Band bottom of a face-centred cubic array of antidots with space group F4̄3m

A particle in the infinite continuum has H = −∇²/(4π²) + V. The cell is spanned by perpendicular vectors of length 1, with extra translations (0, 1/2, 1/2), (1/2, 0, 1/2) and (1/2, 1/2, 0). With centres in fractional coordinates, V = 6 in a ball of radius 0.11 centred at (1/4, 1/4, 3/4); V = 3 in a ball of radius 0.22 centred at (0, 0, 0); and V = 0 elsewhere. Bound its least energy E₀.

Bounds are rounded outwards (lower ones down, upper ones up), and each term in a sum's upper bound is rounded up. Percentage widths come from the printed numbers.

The balls fill f = 4×(4π/3)×0.11³ ≈ 0.02230 and 4×(4π/3)×0.22³ ≈ 0.17841 of the cell. So ⟨V⟩ ≈ 0.66903, its variance is σ² ≈ 1.961, and 0 ≤ E₀ ≤ 0.670. Wave vectors are listed in the reciprocal basis, so exp(2πi G·r) is periodic for integers G = (h, j, l) that are all even or all odd, and |G|² = h² + j² + l². The ground state is periodic, and every wave but the constant has kinetic energy t = |G|² ≥ 3. Temple's bound is ⟨V⟩ − σ²/(3 − ⟨V⟩) ≥ −0.173, no better than min V. Capping all those t at 3 lowers H to 3 + V minus 3 times the projector on the constant. So E is a lower bound if 3 + V − E is positive, with harmonic mean at least 3. At E = 0.329 that mean is 1/(0.0223/8.671 + 0.17841/5.671 + 0.79929/2.671) ≈ 3.0005.

The Fourier coefficients are V(G) = Σ V f F S, where F = 3(sin x − x cos x)/x³ at x = 2π|G| × radius, and S is the mean of exp(−2πi G·r) over the centres. Let w sum |V(G)|² over a set of equivalent G, so that by Parseval the w total σ². Off the constant, H ≥ t, so by the Schur complement any E below 3 with Σ w/(t − E) ≤ ⟨V⟩ − E is a lower bound. Try E = 0.286, with F and w calculated from unrounded values:

G | count | t | x | F | S | w | w/(t − 0.286) ≤
(1, 1, 1) | 8 | 3 | 1.20, 2.39 | 0.864, 0.532 | −i, 1 | 0.7566 | 0.2788
(2, 0, 0) | 6 | 4 | 1.38, 2.76 | 0.822, 0.417 | −1, 1 | 0.0771 | 0.0208
(2, 2, 0) | 12 | 8 | 1.95, 3.91 | 0.666, 0.106 | 1, 1 | 0.2560 | 0.0332
(3, 1, 1) | 24 | 11 | 2.29, 4.58 | 0.564, −0.013 | i, 1 | 0.1378 | 0.0129
(2, 2, 2) | 8 | 12 | 2.39, 4.79 | 0.532, −0.037 | −1, 1 | 0.0665 | 0.0057
(4, 0, 0) | 6 | 16 | 2.76, 5.53 | 0.417, −0.084 | 1, 1 | 0.000731 | 0.0001
(3, 3, 1) | 24 | 19 | 3.01, 6.03 | 0.342, −0.083 | −i, 1 | 0.09805 | 0.0053
(4, 2, 0) | 24 | 20 | 3.09, 6.18 | 0.319, −0.079 | −1, 1 | 0.1740 | 0.0089

The remaining 0.394, or 20% of σ², has t ≥ 24 and adds at most 0.0167. The total, 0.3824, is under ⟨V⟩ − E ≥ 0.3830, so E₀ ≥ 0.286, which is worse than 0.329.

Now keep all waves below t = Λ, and write [g] for a function's matrix in them. Schur's bound subtracts ([V²] − [V]²)/(Λ − E) from [V]. Capping the kinetic energy at Λ replaces [V] by [1/(Λ + V − E)]⁻¹ − Λ + E, since a positive g is at least [1/g]⁻¹. Either way, E is a lower bound if t plus that matrix has no eigenvalue below E.

waves | Λ | Ritz (upper) | Schur | capped | width/(⟨V⟩ − E₀) | time
1 | 3 | 0.67 | 0.01 | 0.32 | 149% | 4 ms
15 | 8 | 0.466 | 0.362 | 0.399 | 28% | 5 ms
59 | 16 | 0.443 | 0.417 | 0.420 | 9.8% | 15 ms
169 | 32 | 0.4354 | 0.4278 | 0.4284 | 3.0% | 67 ms
411 | 56 | 0.4343 | 0.4308 | 0.4310 | 1.4% | 0.7 s
965 | 99 | 0.4336 | 0.4322 | 0.4322 | 0.59% | 8.8 s

So 0.4322 ≤ E₀ ≤ 0.4336. The table's percentages take ⟨V⟩ − E₀ as 0.23543. From 169 waves on, the width falls about as Λ^−1.4. The Ritz state has kinetic energy 0.16, and 0.95% and 7.3% of its weight in the two sets of balls, which fill 2.2% and 18%.

Second-order perturbation theory has Σw/t ≈ 0.2522 + 0.0193 + 0.0320 + 0.0125 + 0.0055 + 5×10⁻⁵ + 0.0052 + 0.0087, plus at most 0.0165. Its energy, in [0.317, 0.334], is provably too low.

At other strengths:

V scaled by | ⟨V⟩ | capped, one wave | E₀ from 411 waves
−1 | −0.669 | −3.152 | [−1.1431, −1.1348]
0.25 | 0.167 | 0.133 | [0.1477, 0.1481]
1 | 0.669 | 0.329 | [0.4310, 0.4343]
4 | 2.676 | 0.503 | [0.817, 0.838]